Raising a 2-RDM bound without knowing the answer: 11 electrons in 9 orbitals of HOO···H···AlH₂ with H1 0.97 Å from O2 and 2.84 Å from Al

The reacting complex HOO···H···AlH₂, with H1 0.97 Å from O2 and 2.84 Å from Al, in a straight line. Bond lengths in Å: O2–O3 1.42. We keep 11 electrons in 9 localized ROHF/cc-pVDZ orbitals of the doublet, and freeze the other 22. Filled in the mean field: 1 = σ(H1–O2), 2 = sp(O2), 3 = σ(O2–O3), 4 = p(O3), 5 = p(O2). Half filled: 6 = sp(Al). Empty: 7 = p(Al), 8 = σ*(O2–O3), 9 = σ*(H1–O2).

H = Σ h_pq E_pq + ½ Σ (pq|rs)(E_pq E_rs − δ_qr E_ps), where E_pq = a_p†a_q + b_p†b_q, and a and b annihilate up and down electrons. Our bounds are for this finite model, defined by these rounded integrals, with h_pq = h_qp, (pq|rs) = (qp|rs) = (rs|pq) and all others zero. Repulsion integrals under 15 were replaced by their mean field. All energies are in millihartree.
h11 = −6139, h22 = −6114, h33 = −6062, h44 = −4502, h55 = −5913, h66 = −2104, h77 = −1528, h88 = −5371, h99 = −4376, h12 = −336, h13 = −313, h16 = 282, h18 = −96, h19 = 941, h23 = −265, h26 = −22, h28 = −115, h29 = −22, h36 = 2, h38 = −625, h39 = −7, h45 = −91, h68 = 2, h69 = −526, h89 = −69
(11|11) = 874, (11|22) = 581, (11|33) = 520, (11|44) = 310, (11|55) = 669, (11|66) = 223, (11|77) = 153, (11|88) = 529, (11|99) = 704, (22|22) = 904, (22|33) = 544, (22|44) = 315, (22|55) = 734, (22|66) = 171, (22|77) = 125, (22|88) = 574, (22|99) = 507, (33|33) = 751, (33|44) = 572, (33|55) = 569, (33|66) = 169, (33|77) = 126, (33|88) = 704, (33|99) = 435, (44|44) = 790, (44|55) = 335, (44|66) = 148, (44|77) = 117, (44|88) = 578, (44|99) = 276, (55|55) = 789, (55|66) = 183, (55|77) = 133, (55|88) = 580, (55|99) = 548, (66|66) = 373, (66|77) = 284, (66|88) = 167, (66|99) = 250, (77|77) = 312, (77|88) = 125, (77|99) = 171, (88|88) = 713, (88|99) = 444, (99|99) = 656
(12|12) = 24, (13|13) = 29, (15|15) = 65, (18|18) = 31, (19|19) = 173, (23|23) = 37, (25|25) = 107, (28|28) = 57, (29|29) = 37, (34|34) = 30, (35|35) = 29, (38|38) = 223, (48|48) = 27, (58|58) = 28, (59|59) = 25, (67|67) = 31, (69|69) = 19, (89|89) = 17
(11|12) = 30, (11|13) = 15, (11|16) = −50, (11|19) = −95, (11|28) = −27, (11|29) = −54, (11|38) = 159, (11|39) = −18, (11|69) = 77, (22|16) = −41, (22|18) = −25, (22|19) = −159, (22|26) = 26, (22|28) = −16, (22|29) = 45, (22|38) = 189, (22|39) = 33, (22|69) = 60, (22|89) = 47, (33|13) = 45, (33|16) = −32, (33|18) = 38, (33|19) = −107, (33|23) = 44, (33|28) = 62, (33|29) = 19, (33|69) = 49, (44|13) = 20, (44|18) = 24, (44|19) = −31, (44|28) = 49, (44|38) = −181, (44|69) = 26, (55|12) = 35, (55|13) = 19, (55|16) = −46, (55|19) = −165, (55|23) = 22, (55|38) = 181, (55|69) = 64, (55|89) = 17, (66|19) = 27, (66|69) = −22, (77|19) = 15, (77|69) = −27, (88|13) = 31, (88|16) = −34, (88|18) = 27, (88|19) = −122, (88|23) = 26, (88|28) = 46, (88|69) = 50, (99|16) = −25, (99|28) = −16, (99|29) = −45, (99|38) = 123, (99|39) = −16, (99|69) = 67
(12|19) = −26, (12|23) = −16, (12|28) = −22, (12|29) = −19, (13|18) = 28, (13|28) = 15, (13|89) = −17, (15|25) = 48, (15|35) = 16, (15|59) = −32, (16|19) = 28, (16|38) = −16, (18|28) = 18, (18|39) = −15, (18|89) = −19, (19|29) = −16, (19|38) = −68, (23|28) = 42, (23|29) = 22, (23|38) = 19, (25|35) = 23, (25|58) = 19, (25|59) = −21, (28|29) = 25, (34|48) = −26, (35|58) = 26, (38|69) = 18

We want a good lower bound on the energy E of the lowest doublet, and will compare with a trial state only at the end. The variational 2-RDM (two-electron reduced density matrix) lower bound, or bootstrap, is a semidefinite program. Its unknowns are the one- and two-body moments (expectation values), and it minimizes ⟨H⟩ under conditions that the true state meets. The moments that it finds, the minimizer, need not be those of any state. They can be taken real, and averaged over spin rotations and the changes of orbitals' signs that leave H unchanged. For an open shell, averaging over rotations makes the program smaller but the bound weaker. We start with the sum rules ⟨N⟩ = 11, ⟨E_pq N⟩ = 11⟨E_pq⟩ and ⟨S²⟩ = ¾, and with ⟨O†O⟩ ≥ 0 for every O that removes two electrons (the P condition), adds two (Q) or moves one (G). At each step we try further conditions, going on to larger ones, up to a limit, if none gains much. We shortlist them by their results, and from that list keep the cheapest that gains at least two thirds as much as the best.

For orbital 1, say, α1 = a1†a1, β1 = b1†b1, α1′ = 1 − α1, n1 = E11, m1 = 2 − n1, q1 = n1 − 1, S1 is its spin, and s1 and d1 project on single and double occupation. Numbers are computed in floating point unless they are called proved. Proved bounds are rounded outwards. Unproved energies and gains can be off by 1 in their last digit, as we round them so that they add up. Working uses the printed numbers, an expectation value given without working uses the unrounded moments, and a 0 may be a small number rounded.

Step 1. P, Q and G give −33778.342. We show a few of the moments, rounded, in units of 10⁻⁴.
moment | meaning | minimizer
n8 | electrons in σ*(O2–O3) | 531
m3 | holes in σ(O2–O3) | 470
n9 | electrons in σ*(H1–O2) | 239
m3n8 | holes in σ(O2–O3) times electrons in σ*(O2–O3) | 911
m1n9 | holes in σ(H1–O2) times electrons in σ*(H1–O2) | 405
n8n9 | electrons in σ*(O2–O3) times electrons in σ*(H1–O2) | 183
S6·S9 | spin correlation of sp(Al) and σ*(H1–O2) | −98
S6·S8 | spin correlation of sp(Al) and σ*(O2–O3) | 69
S3·S6 | spin correlation of σ(O2–O3) and sp(Al) | 61
E83² | a pair from σ(O2–O3) to σ*(O2–O3) | −2857
E91² | a pair from σ(H1–O2) to σ*(H1–O2) | −1802
E91E83 | electrons from σ(H1–O2) to σ*(H1–O2) and from σ(O2–O3) to σ*(O2–O3) | 888

Erdahl's T1 condition is ⟨O†O + OO†⟩ ≥ 0 for any sum O of products of three annihilators. The three-body terms cancel. T2 is like T1, but for products of a creator followed by two annihilators. The negative eigenvalues of the whole T1 matrix, over spin orbitals, add up to −946 in those units, with most weight on products of the orbitals 169 (20%), 368 (18%), 669 (8%) and 189 (4%). Those of T2 add up to −4763, led by 9†69 (5%), 8†68 (4%), 6†19 (3%) and 6†38 (3%).

To find the numbered tests, we scan thousands of simple inequalities at the minimizer, and pick a few that it breaks, favouring short ones with a large estimated gain.

(1) Let T = S1 + S6 + S9, the spin of σ(H1–O2), sp(Al) and σ*(H1–O2), and X = s6 − s1 − s9. If just 6 is singly occupied, X = 1 and a spin is left over, so T² ≥ ¾. Otherwise X ≤ 0. So T² ≥ ¾X.
⟨T² − ¾X⟩ = ⟨(3/2) s1 + (3/2) s9 + 2 S1·S6 + 2 S1·S9 + 2 S6·S9⟩ = (3/2)(39) + (3/2)(19) + 2(−29) + 2(−12) + 2(−98) = −191, which is impossible.

(2) The spin of σ*(H1–O2) can't pair fully with σ(H1–O2) and sp(Al) at once. They have spin j ≤ 1, and its product with a spin ½ is at least −(j + 1)/2. So S9·(S1 + S6) ≥ −s9.
⟨s9 + S1·S9 + S6·S9⟩ = 19 + (−12) + (−98) = −91, which is impossible.

T2′ extends T2 by letting each of its two squares add its own single annihilators, on any of the same orbitals, to O. Three sets in braces give the orbitals for each of O's three factors. Doublet or quartet limits O to that spin. We can ask that a few orbitals have a positive reduced density matrix, with only the electron numbers and spins that the other orbitals can complete. Its higher moments are new unknowns, shared with any other condition on those orbitals.
A condition's cost is its number of Lagrange multipliers: one for an equation or inequality, and r(r + 1)/2 for each spin block with r rows, which makes 10044 for P, Q and G. Its least eigenvalue is that of its matrix at the current minimizer, in the moments' units, with a row for each distinct product of operators. Its gain is the rise in the bound when we add it and solve again. A density matrix has a row for each allowed state. Higher moments are chosen to make the least eigenvalue as large as possible, even where kept conditions share them.
To search for good orbitals for a type of condition, we estimate the gains of many choices, solve with up to three of the most promising, and list the best. Other candidates may just take the orbitals of a numbered test. In all we solve with 14 conditions, and list 9.
condition | cost | least eigenvalue | gain
(1) alone | 1 | – | 0.068
(2) alone | 1 | – | 0.068
density matrix of {1,6,9} | 105 | −3.8 | 0.498
(2) for every choice of orbitals | 252 | – | 0.135
T2′ on {1,3,9}†{1,6}{6,9} | 480 | −59 | 0.440
density matrix of {1,3,8,9} | 944 | −0.59 | 1.231
T2 on {1,6,8,9}†{1,3}{1,8,9} | 1200 | −72 | 0.870
quartet T2 on {1,2,3,8,9}†{1,6,8,9}{3,6,8,9} | 1275 | −63 | 1.563
T1 on {1,9}{1,2,3,6,8}{2,3,6,8,9} | 1411 | −45 | 0.954
We keep the density matrix of {1,3,8,9}, and the bound rises to −33777.111.

Step 2. From here on we mostly pick moments that have changed a lot, or that a test below depends on.
moment | meaning | last minimizer | minimizer
n9 | electrons in σ*(H1–O2) | 239 | 233
S1·S6 | spin correlation of σ(H1–O2) and sp(Al) | −29 | −53
S6·S8 | spin correlation of sp(Al) and σ*(O2–O3) | 69 | 111
S6·S9 | spin correlation of sp(Al) and σ*(H1–O2) | −98 | −128
E82E92 | electrons from sp(O2) to σ*(O2–O3) and from sp(O2) to σ*(H1–O2) | −295 | −373

The negative eigenvalues of T1 add up to −956, led by 169 (26%), 368 (25%), 669 (6%) and 269 (4%). Those of T2 add up to −4059, led by 9†69 (7%), 8†68 (7%), 6†38 (5%) and 6†19 (5%).

(3) X = β2′ + α6 + α9 − β9 takes integer values, so X(X − 1) ≥ 0.
⟨½X(X − 1)⟩ = ⟨β9 + β2′α6 + β2′α9 − β2′β9 + α6α9 − α6β9 − α9β9⟩ = 117 + 15 + 19 − 19 + 3 − 88 − 101 = −54, which is impossible.

(4) The spin of sp(Al) can couple to σ*(O2–O3) only while that holds one electron, and S6·S8 is −¾ in a singlet and ¼ in a triplet. So S6·S8 ≤ ¼ s8.
⟨¼ s8 − S6·S8⟩ = ¼(39) − 111 ≈ −101, which is impossible.

Braces limit O to some orbitals. The Brillouin conditions are ⟨[H, E_pq]⟩ = 0, which holds in any eigenstate.
We solve with 14 conditions, and list 9.
condition | cost | least eigenvalue | gain
(4) alone | 1 | – | 0.046
Brillouin conditions | 36 | – | 0.017
density matrix of {1,6,9} | 105 | −4.7 | 0.782
T2′ on {1,9}†{1,6}{6,9} | 231 | −73 | 0.369
(3) for every choice of orbitals | 504 | – | 0.096
quartet T1 on {1,2,3,4,6,7,8,9} | 1596 | −61 | 0.229
T1 on {1,2,3,6,8,9} | 2695 | −124 | 0.659
quartet T2 on {1,2,3,6,9}†{1,3,6,8,9}{2,3,6,8,9} | 2850 | −76 | 1.064
T2′ on {1,2,6,9} | 2928 | −73 | 0.448
The last addition has raised the gain of the density matrix of {1,6,9} from 0.498 to 0.782. We keep the density matrix of {1,6,9}, and the bound rises to −33776.329.

Step 3.
moment | meaning | last minimizer | minimizer
s6 | sp(Al) singly occupied | 9940 | 9948
q6n7 | excess electrons in sp(Al) times electrons in p(Al) | −12 | −27
S3·S6 | spin correlation of σ(O2–O3) and sp(Al) | 75 | −7
S6·S9 | spin correlation of sp(Al) and σ*(H1–O2) | −128 | −14
E31 | an electron from σ(H1–O2) to σ(O2–O3) | 48 | 52

The negative eigenvalues of T2 add up to −2507, led by 8†19 (4%), 8†68 (3%), 3†19 (2%) and 8†38 (2%).

(5) X = q6 + n7, the electrons in sp(Al) and p(Al) less 1, takes integer values, so X² ≥ X.
⟨X⟩ = ⟨q6 + n7⟩ = 41 + 32 = 73
⟨X²⟩ = ⟨1 + n7 − s6 + 2 d7 + 2 q6n7⟩ = 10000 + 32 − 9948 + 2(3) + 2(−27) = 36
⟨½X(X − 1)⟩ = ½(36) − ½(73) = −18.5, which is impossible.

The stability condition is ⟨[O†, [H, O]]⟩ ≥ 0 for every combination O of the E_pq, which keeps N and S and so can't lower the energy.
We solve with 9 conditions, and list 7.
condition | cost | least eigenvalue | gain
(5) alone | 1 | – | 0.145
(5) for every choice of orbitals | 36 | – | 0.145
T2′ on {1,2,3,9}†{2,9}{1,3,9} | 1588 | −4.7 | 0.149
quartet T2 on {1,2,3,6,9}†{1,3,6,8,9}{2,3,6,8,9} | 2850 | −17 | 0.565
stability condition | 3321 | – | 0.000
quartet T2 on {1,2,3,8,9}†{1,2,3,6,8}{2,3,4,6,8,9} | 5050 | −17 | 0.733
T2 on {1,2,3,8,9}†{1,8,9}{1,2,3,8,9} | 6600 | −9.3 | 0.470
We keep quartet T2 on {1,2,3,6,9}†{1,3,6,8,9}{2,3,6,8,9}, and the bound rises to −33775.764.

Step 4.
moment | meaning | last minimizer | minimizer
s6 | sp(Al) singly occupied | 9948 | 9953
n7n9 | electrons in p(Al) times electrons in σ*(H1–O2) | 10 | 9
S2·S6 | spin correlation of sp(O2) and sp(Al) | −25 | 1
S4·S7 | spin correlation of p(O3) and p(Al) | 6 | −8
E91 | an electron from σ(H1–O2) to σ*(H1–O2) | 149 | 151

The negative eigenvalues of T1 add up to −219, led by 667 (8%), 368 (8%), 189 (7%) and 467 (6%). Those of T2 add up to −1377, led by 8†38 (3%), 8†19 (3%), 8†68 (3%) and 8†89 (2%).

(6) X = α6 + β6 + α7 + β7 + α9 − 1 takes integer values, so X(X − 1) ≥ 0.
⟨½X(X − 1)⟩ = ⟨1 − α6 − β6 − α7 − β7 − α9 + α6β6 + α6α7 + β6α7 + α6β7 + β6β7 + α6α9 + β6α9 + α7β7 + α7α9 + β7α9⟩ = 10000 − 5019 − 5019 − 13 − 13 − 111 + 42 + 1 + 1 + 1 + 1 + 51 + 58 + 3 + 3 + 2 = −12, which is impossible.

We solve with 12 conditions, and list 11.
condition | cost | least eigenvalue | gain
T1 on {7}{6,9}{1,6,8,9} | 93 | −7.9 | 0.030
density matrix of {6,7,9} | 105 | −0.49 | 0.141
(6) for every choice of orbitals | 252 | – | 0.048
density matrix of {1,2,8,9} | 944 | −0.16 | 0.471
stability condition | 3321 | – | 0.000
quartet T1 | 3570 | −5.0 | 0.006
quartet T2 on {1,2,3,8,9}†{1,2,3,6,8}{2,3,4,6,8,9} | 5050 | −5.8 | 0.210
quartet T2 on {1,2,3,4,5,8}†{1,3,4,5,8,9}{2,3,4,5,8,9} | 8001 | −3.1 | 0.079
quartet T2 on {1,2,3,5,8,9}†{1,3,4,5,6,8,9}{2,3,4,5,6,8,9} | 14196 | −5.9 | 0.250
T2 on {1,2,3,6,8,9}†{1,8,9}{1,2,3,6,9} | 14874 | −21 | 0.512
T1 on {1,2,3,4,5,7,8,9} | 15792 | −6.4 | 0.207
We keep the density matrix of {1,2,8,9}, and the bound rises to −33775.293.

Step 5. The unit is now 10⁻⁵.
moment | meaning | last minimizer | minimizer
s6 | sp(Al) singly occupied | 99527 | 99586
n7n9 | electrons in p(Al) times electrons in σ*(H1–O2) | 89 | 37
S3·S6 | spin correlation of σ(O2–O3) and sp(Al) | 53 | 213
S6·S8 | spin correlation of sp(Al) and σ*(O2–O3) | 201 | 83
E91E83 | electrons from σ(H1–O2) to σ*(H1–O2) and from σ(O2–O3) to σ*(O2–O3) | 8844 | 8938

The negative eigenvalues of T1 add up to −1855, led by 189 (10%), 368 (10%), 467 (7%) and 488 (7%). Those of T2 add up to −10346, led by 8†38 (3%), 3†36 (3%), 8†18 (3%) and 8†68 (2%).

(7) X = α6 + β6 + α7 + β9 − 1 takes integer values, so X(X − 1) ≥ 0.
⟨½X(X − 1)⟩ = ⟨1 − α6 − β6 − α7 − β9 + α6β6 + α6α7 + β6α7 + α6β9 + β6β9 + α7β9⟩ = 100000 − 50153 − 50153 − 95 − 1099 + 360 + 7 + 4 + 589 + 504 + 7 = −29, which is impossible.

condition | cost | least eigenvalue | gain
density matrix of {6,7,9} | 105 | −2.5 | 0.054
(7) for every choice of orbitals | 252 | – | 0.007
density matrices of {1,4,5}, {1,6,8}, {3,4,7} and {4,7,8} | 420 | −12 | 0.010
stability condition | 3321 | – | 0.000
quartet T1 | 3570 | −45 | 0.006
T2 on {1,2,3,6,8,9}†{1,8,9}{1,2,3,6,9} | 14874 | −176 | 0.222
T2′ on {1,2,3,8,9}†{1,2,3,8}{1,2,3,4,6,8,9} | 27100 | −249 | 0.280
We keep T2 on {1,2,3,6,8,9}†{1,8,9}{1,2,3,6,9}, and the bound rises to −33775.071.

We stop here, as the conditions' gains have become small next to their total so far.

How much is still missing? The bound has risen by 3.271, while the sum of T2's negative eigenvalues, in units of 10⁻⁴, has gone from −4763 to −620. But that sum can't see what T2 itself misses, so a small one doesn't mean a small gap. To know, we need an upper bound.
A configuration lists the number of electrons in each orbital. The upper bound comes from a trial state, here the lowest doublet eigenvector, at −33773.630. Its main configurations, with their weights rounded down, are 222221000 96.4%, 220221020 2.0%, 022221002 0.67%, 121221011 0.23%, 112221002 0.09%, 211221020 0.08%. So the gap was 4.712 and is now 1.441, with 69% of it closed.

These five additions cost 19717. Leaving out each addition in turn would lose 0.148, 0.092, 0.053, 0.181 and 0.222. For comparison, P, Q and G would leave 3.015 with all of T1 at a cost of 32490, or 0.118 with all of T2′ at a cost of 332028.

For the member of the multiplet with Sz = S, which S₊ annihilates, instead of the average over rotations, P, Q and G alone would cost 29151 and leave an energy gap of 3.847.

For the conditions that we kept, the Lagrange multipliers write H as a constant plus terms with nonnegative expectation values (a sum-of-squares certificate, too long to print). Rounding them and the trial state, checking in exact arithmetic and rounding the result outwards proves −33775.072 ≤ E ≤ −33773.630.
Evaluating the certificate in the trial state shows where the remaining gap is, rounded so as to add up: 0.173 in P, 0.167 in Q, 0.716 in G, 0.051 in the density matrix of {1,3,8,9}, 0.036 in the density matrix of {1,6,9}, 0.047 in quartet T2 on {1,2,3,6,9}†{1,3,6,8,9}{2,3,6,8,9}, 0.055 in the density matrix of {1,2,8,9} and 0.196 in T2 on {1,2,3,6,8,9}†{1,8,9}{1,2,3,6,9}.